Which solvable potential comes closest to an exponential wall?

In the continuum in three dimensions, H = −∇² + V(r) (ħ = 1, mass ½), with V(r) = 0.25e^r. With n radial nodes, bound the levels (n = 0, ℓ = 3), (n = 2, ℓ = 1), (n = 0, ℓ = 6) and (n = 2, ℓ = 3) by pointwise comparison with solvable potentials. Errors, in brackets, are relative to the kinetic energy.

Bounds are rounded outwards (lower ones down, upper ones up). Errors and the gap come from the printed numbers.

Let U be V plus the centrifugal term. If U − W ≥ c everywhere, min–max puts each level above c plus W's level, and U − W ≤ c puts it below. Each c is proved in interval arithmetic, for rounded parameters. Only some of the forms tried are listed. On each side the last is the best, leaving aside any that barely improves on a simpler one. Errors are measured from the middle of the node count's interval.

For n = 0, ℓ = 3, U = 0.25e^r + 12/r², and a validated node count gives 6.5155 < E < 6.5156, with a kinetic energy near 3.66.
- The oscillator form, W = s(s − 1)/r² + b²r², has the level b(4n + 2s + 1). With s = 4 and b = 0.765: W = 12/r² + 0.585225r² and U − W ≥ −0.616, tightest at r ≈ 2.4. Adding 0.765·9 ≈ 6.885 gives E ≥ 6.26 (7.0%).
- The Morse form, W = α²b²(e^(−2α(r − s)) − 2e^(−α(r − s))), has the level −α²(b − n − ½)² if b > n + ½, on the whole line, which only lowers it. With α = 0.2, s = 2.2 and b = 43.3: W = 74.9956[e^(−0.4(r − 2.2)) − 2e^(−0.2(r − 2.2))] and U − W ≥ 79.678, tightest at r ≈ 1.7 and 2.8. Adding −(0.2·42.8)² ≈ −73.274 gives E ≥ 6.40 (3.2%).
- From below, the search found no gain from moving s away from 4 in the oscillator form.
- The trigonometric Rosen–Morse form, W = s(s − 1)α²/sin²(αr) − bα cot(αr), has the level −b²/(2n + 2s)² + α²(n + s)² inside a wall at π/α. With α = 0.62, s = 4.52 and b = 4.23: W = 6.11595776/sin²(0.62r) − 2.6226 cot(0.62r) and U − W ≤ −1.0787, tightest at r ≈ 1.8 and 2.9. Adding 2.8024² − (4.23/9.04)² ≈ 7.6345 gives E ≤ 6.556 (1.1%).
The gap is 4.3%. This is how far the two best curves lie from U:
r | 1.3 | 1.8 | 2.3 | 2.8 | 3.4
probability inside r | 2% | 17% | 51% | 83% | 98%
Morse, below | 0.419 | 0.013 | 0.050 | 0.0004 | 0.432
trigonometric Rosen–Morse, above | 0.135 | 0.001 | 0.023 | 0.003 | 0.240

For n = 2, ℓ = 1, U = 0.25e^r + 2/r², and a validated node count gives 10.534 < E < 10.535, with a kinetic energy near 6.45.
- Oscillator, with s = 2 and b = 0.85: W = 2/r² + 0.7225r² and U − W ≥ −1.555, tightest at r ≈ 2.8. Adding 0.85·13 ≈ 11.050 gives E ≥ 9.49 (16%).
- Morse, with α = 0.29, s = 1.62 and b = 22.5: W = 42.575625[e^(−0.58(r − 1.62)) − 2e^(−0.29(r − 1.62))] and U − W ≥ 43.144, tightest at r ≈ 0.74 and 3.1. Adding −(0.29·20)² ≈ −33.640 gives E ≥ 9.50 (16%).
- Trigonometric Rosen–Morse, with α = 0.68, s = 2.56 and b = 4.27: W = 1.84664064/sin²(0.68r) − 2.9036 cot(0.68r) and U − W ≤ 1.628, tightest at r ≈ 0.90 and 3.3. Adding 3.1008² − (4.27/9.12)² ≈ 9.396 gives E ≤ 11.03 (7.7%).

For n = 0, ℓ = 6, U = 0.25e^r + 42/r², and a validated node count gives 11.6083 < E < 11.6084, with a kinetic energy near 6.99.
- The Coulomb form, W = s(s − 1)/r² − b/r, has the level −b²/(2n + 2s)². With s = 7 and b = 34.5: W = 42/r² − 34.5/r and U − W ≥ 16.426, tightest at r ≈ 2.8. Adding −(34.5/14)² ≈ −6.073 gives E ≥ 10.35 (18%).
- Oscillator, with s = 7 and b = 0.88: W = 42/r² + 0.7744r² and U − W ≥ −1.97, tightest at r ≈ 2.9. Adding 0.88·15 ≈ 13.200 gives E ≥ 11.23 (5.4%).
- The shifted parabola form, W = b²(r − s)², has the level b(2n + 1) on the whole line, which only lowers it. With s = 2.78 and b = 2.1: W = 4.41(r − 2.78)² and U − W ≥ 9.4103, tightest at r ≈ 2.4 and 3.5. Adding 2.1·1 ≈ 2.1000 gives E ≥ 11.510 (1.4%).
- Trigonometric Rosen–Morse, with α = 0.53, s = 7.61 and b = 5.68: W = 14.12985989/sin²(0.53r) − 3.0104 cot(0.53r) and U − W ≤ −4.4952, tightest at r ≈ 2.3 and 3.3. Adding 4.0333² − (5.68/15.22)² ≈ 16.12824 gives E ≤ 11.634 (0.37%).

For n = 2, ℓ = 3, U = 0.25e^r + 12/r², and a validated node count gives 14.516 < E < 14.517, with a kinetic energy near 9.17.
- Oscillator, with s = 4 and b = 0.929: W = 12/r² + 0.863041r² and U − W ≥ −2.75, tightest at r ≈ 3.1. Adding 0.929·17 ≈ 15.793 gives E ≥ 13.04 (16%).
- Shifted parabola, with s = 2.33 and b = 1.94: W = 3.7636(r − 2.33)² and U − W ≥ 3.856, tightest at r ≈ 1.5 and 3.9. Adding 1.94·5 ≈ 9.700 gives E ≥ 13.55 (11%).
- Morse, with α = 0.17, s = 2.23 and b = 71.7: W = 148.571721[e^(−0.34(r − 2.23)) − 2e^(−0.17(r − 2.23))] and U − W ≥ 152.224, tightest at r ≈ 1.3 and 3.5. Adding −(0.17·69.2)² ≈ −138.392 gives E ≥ 13.83 (7.5%).
- Trigonometric Rosen–Morse, with α = 0.58, s = 4.75 and b = 7.26: W = 5.992125/sin²(0.58r) − 4.2108 cot(0.58r) and U − W ≤ −0.246, tightest at r ≈ 1.4 and 3.6. Adding 3.915² − (7.26/13.5)² ≈ 15.038 gives E ≤ 14.80 (3.1%).

By these comparisons, the step from (n = 0, ℓ = 3) up to (n = 2, ℓ = 1) is between 2.9 and 4.7, which proves their order.